Lower bounds from smaller clusters, for t p μ⁻ μ⁻

Four point charges move in continuous three-dimensional space, with H = Σ pᵢ²/2mᵢ + Σᵢ<ⱼ qᵢqⱼ/rᵢⱼ and ħ = 1. Particles 1 to 4 are t, p, μ⁻, μ⁻, with charges +1, +1, −1, −1 and masses 26.58, 8.88, 1, 1 in muon masses, so that energies are in muonic hartree. Only Coulomb forces act, and nothing decays. E is the bottom of the spectrum, at zero total momentum, with identical particles symmetric in space. Labels such as 13 name groups of particles. Bound E by splitting H.

Bounds are rounded outwards (lower ones down, upper ones up). Gaps, and percentages of them, come from the printed numbers.

If H is split into pieces, E is at least the sum of their ground energies. An attraction −g/r with kinetic energy νk²/2, where the momentum k is conjugate to the separation, has the ground energy −g²/(2ν). An isolated pair has ν = 1/mᵢ + 1/mⱼ:
attracting pairs | g | ν | energy alone
13, 14 | 1 | 1/26.58 + 1 | −0.4819
23, 24 | 1 | 1/8.88 + 1 | −0.4494

Drop the repulsions (12, 34) and divide each particle's kinetic energy equally among its attractions. Rounded down, the pairs get ν₁₃ = ν₁₄ = 0.5188; ν₂₃ = ν₂₄ = 0.5563, so E ≥ −½[2 × 1/0.5188 + 2 × 1/0.5563] ≥ −3.7252. Tuning the shares was found to gain under 1%.

At zero total momentum p₁ can be eliminated, and any combination Σcₙpₙ with cⱼ − cᵢ = 1 (and c₁ = 0) is conjugate to the separation of i and j. A semidefinite program picks
k₁₃ = 0.209p₂ + p₃ + 0.104p₄, ν₁₃ = 0.654
k₁₄ = 0.209p₂ + 0.104p₃ + p₄, ν₁₄ = 0.654
k₂₃ = −0.262p₂ + 0.738p₃ − 0.098p₄, ν₂₃ = 0.677
k₂₄ = −0.262p₂ − 0.098p₃ + 0.738p₄, ν₂₄ = 0.677
To three decimals, Σνk² is 0.15p₂² + 1.036p₃² + 1.036p₄² + 0.075p₂·p₃ + 0.075p₂·p₄ + 0.076p₃·p₄, and twice the kinetic energy is 0.15p₂² + 1.038p₃² + 1.038p₄² + 0.075p₂·p₃ + 0.075p₂·p₄ + 0.075p₃·p₄. Unrounded, the latter minus the former is positive semidefinite. So E ≥ −½[2 × 1/0.654 + 2 × 1/0.677] ≥ −3.0062.

A triple can also keep part of a repulsion. Each takes a positive part of the kinetic form, which fixes its three ν (rounded here, with their shares of the isolated values; the rest of each is spent in triples that lack that pair). Its energy is at least inf (hφ)/φ for its Hamiltonian h and any φ > 0 (Barta). Here log φ is a polynomial of 255 terms in compactified distances, and Bernstein expansions verify the infimum. With optimized shares:
134: potential −0.47/r₁₃ − 0.47/r₁₄ + 0.5/r₃₄, with ν₁₃ = 0.3457 (33%), ν₁₄ = 0.3457 (33%), ν₃₄ = 0.3916 (20%). Its pair 13 alone would have −0.3195, and the triple is above −0.32550.
234: potential −0.45/r₂₃ − 0.45/r₂₄ + 0.5/r₃₄, with ν₂₃ = 0.3433 (31%), ν₂₄ = 0.3433 (31%), ν₃₄ = 0.1487 (7.4%). Its pair 23 alone would have −0.2949, and the triple is above −0.29809.
123 (and likewise 124): potential −0.53/r₁₃ − 0.55/r₂₃ + 0.5/r₁₂, with ν₁₃ = 0.5772 (56%), ν₂₃ = 0.5981 (54%), ν₁₂ = 0.0032 (2.1%). Its pair 23 alone would have −0.2529, and the triple is above −0.31288.
So E ≥ −0.32550 − 0.29809 − 2 × 0.31288 ≥ −1.2494.

Alternatively, keep all six forces. At each distance R of its nuclei, a hydrogen molecule's electrons lie above the clamped curve W(R), which includes 1/R and is bounded below separately. Let −ε(s) be the resulting lower bound on the nuclear motion sk²/2 + W, so that ε(0) = 1.1746. Let 3 and 4 play the molecule's electrons, with an inverse mass of at least a = 1, and keep only the relative motion of 1 and 2, whose inverse masses, rounded down, add up to ν = 0.15022. Scaling gives s = ν/a ≥ 0.15, and E ≥ −ε/a = −1.0734/1 ≥ −1.0734. Better, give a share θ of the whole potential to this molecule, with a = 0.9988, and the rest to a second, of opposite charges, in which 1 and 2 play the electrons, with inverse mass b = 0.03762. What is left lets the nuclei vibrate with s = (0.15022 − 2b)/a ≥ 0.075 and (2 − 2a)/b ≥ 0.063. So E ≥ −1.0994θ²/a − 1.1050(1 − θ)²/b, whose maximum, near θ = 0.964, is at least −1.0610.

From above, 200 correlated Gaussians give E ≤ −1.0124, in ball arithmetic. Relative to that energy:
pieces | E ≥ | gap | seconds
pairs, equal shares | −3.7252 | 268% | –
pairs, mixed momenta | −3.0062 | 197% | 0.02
triples | −1.2494 | 23% | 84
one hydrogen molecule | −1.0734 | 6.0% | –
two hydrogen molecules | −1.0610 | 4.8% | –
Thus −1.0610 ≤ E ≤ −1.0124, from the row for two hydrogen molecules. Triples close 88% of the gap that pairs leave.

The rest is uncertified. The triples' own trial energies add up to −1.2401, so up to about 3.9% of their gap comes from bounding them, and the rest from the splitting. With the repulsions dropped, the best triples would give about −2.87. In the Gaussian state the repulsion is 0.540 (12) and 0.478 (34), or 51% of the pairs' gap of 1.9938. Each triple's mean in that state exceeds its bound. The last column is the loss, relative to |E|, of the best splitting without that triple and its copies.
triple | mean | excess, over all copies | loss without it
134 | −0.24002 | 0.08548 | 17%
234 | −0.20799 | 0.09010 | 17%
123 (×2) | −0.28220 | 0.06136 | 88%

The relaxations' optimal ⟨1/r⟩, beside the Gaussian state's:
pairs | coupling | pairs' optimum | triples' optimum | Gaussians
12 | +1 | dropped | 0.48 | 0.540
13, 14 | −1 | 1.53 | 0.81 | 0.782
23, 24 | −1 | 1.48 | 0.79 | 0.739
34 | +1 | dropped | 0.24 | 0.478